Bound states of a waveguide link with two leads

· · · · A · ·
· · B · C D ·
← E F G H I J
· K L · M · ·
← N · · O P ·
· · · · Q · ·

The lettered columns are 2, 2, 1, 2, 1 and 1 wide, and the rows, from the top, 2, 2, 1, 2, 2 and 2 high. Each arrow continues its row or column to infinity. With hard walls, bound the eigenvalues λₙ of −∇² below the continuum.

Bounds are rounded outwards (lower ones down, upper ones up). Gaps and binding energies come from the printed numbers.

The leads are 1 and 2 wide, so the continuum's edge is π²/4 = 2.467401. Cutting off the leads and separating these pieces, with Neumann conditions on all sides that aren't entirely wall, can only lower any level that lies below the edge:

piece | size | hard on | levels/π²
A, B | 2×2 | left, right, top | too high: (1/2)² + (1/4)² = 5/16
CH | 2×3 | no side | 0 + 0 = 0; 0 + (1/3)² = 1/9; too high: (1/2)² + 0 = 1/4
D | 1×2 | right, top | too high: (1/2)² + (1/4)² = 5/16
EKN | 2×5 | bottom, top | 0 + (1/5)² = 1/25; 0 + (2/5)² = 4/25; too high: (1/2)² + (1/5)² = 29/100
FL | 2×3 | bottom | 0 + (1/6)² = 1/36; too high: 0 + (1/2)² = 1/4
G | 1×1 | bottom, top | too high: 0 + 1 = 1
IJ | 2×1 | right, bottom | too high: (1/4)² + (1/2)² = 5/16
M | 2×2 | left, right | too high: (1/2)² + 0 = 1/4
OP | 3×2 | left, right | (1/3)² + 0 = 1/9; too high: (1/3)² + (1/2)² = 13/36
Q | 2×2 | left, right, bottom | too high: (1/2)² + (1/4)² = 5/16

With six values below 1/4, at most six levels lie there. Hard walls around CDHI (3×3, with 2/9) and EFKL (4×3, with 25/144) prove at least two.

Cut each lead off. A hard wall at the cut raises the levels. A Robin wall with the coefficient κ = √(t − ε), where t is that lead's threshold, can only lower any level that lies below the energy ε. With ε at the edge, finite elements (Lehmann–Goerisch from below, Ritz from above) bracket the count:

lead kept, in widths | Robin levels ≥ | hard levels ≤ | count | time
0 | 1.390, 1.667, 2.111, 2.125, 2.871 | 1.432, 1.668, 2.126, 2.613 | 3 to 4 | 0.6 s
1/2 | 1.410, 1.667, 2.125, 2.245, 2.827 | 1.415, 1.668, 2.126, 2.423, 2.874 | 4 | 0.6 s
3/2 | 1.412, 1.667, 2.125, 2.293, 2.677 | 1.413, 1.668, 2.126, 2.326, 2.862 | 4 | 0.7 s

Putting ε at each level gives the lower bounds below, and trial tails that decay at the rate κ give the upper ones. Binding is the edge minus the upper bound.

n | widest lead's κ | lower | upper | binding/edge | gap/binding
1 | 1.026 | 1.41242 | 1.41247 | 42.8% | 0.0047%
2 | 0.8941 | 1.66764 | 1.66768 | 32.4% | 0.0050%
3 | 0.5844 | 2.12563 | 2.12568 | 13.8% | 0.015%
4 | 0.3996 | 2.30755 | 2.30761 | 6.48% | 0.038%

So exactly four levels lie below the edge. The maps give the trial probabilities in percent (uncertified), with the sign of ψ, or ± where both signs matter.

n = 1, with under 1% in the leads:
 ·  ·  · <1  ·  ·
 ·  2  · <1 <1  ·
 8 15 <1 <1 <1 <1
39 32  · <1  ·  ·
 4  ·  · <1 <1  ·
 ·  ·  · <1  ·  ·

n = 2, with under 1% in the leads:
  ·   ·   ·  +3   ·   ·
  ·  <1   · +53 +10   ·
 <1  <1  <1 +24  +3  <1
 <1  <1   ·  +6   ·   ·
 <1   ·   ·  +1  <1   ·
  ·   ·   ·  <1   ·   ·

n = 3, with under 1% in the leads:
  ·   ·   ·  <1   ·   ·
  ·  <1   ·  −2  <1   ·
 <1  <1  <1  <1  <1  <1
 <1  <1   · +13   ·   ·
 <1   ·   · +68  +7   ·
  ·   ·   · +10   ·   ·

n = 4, with 26% in the leads:
  ·   ·   ·  <1   ·   ·
  ·  −4   ·  <1  <1   ·
 −1 −10  <1  <1  <1  <1
+13  −6   ·  <1   ·   ·
+40   ·   ·  <1  <1   ·
  ·   ·   ·  <1   ·   ·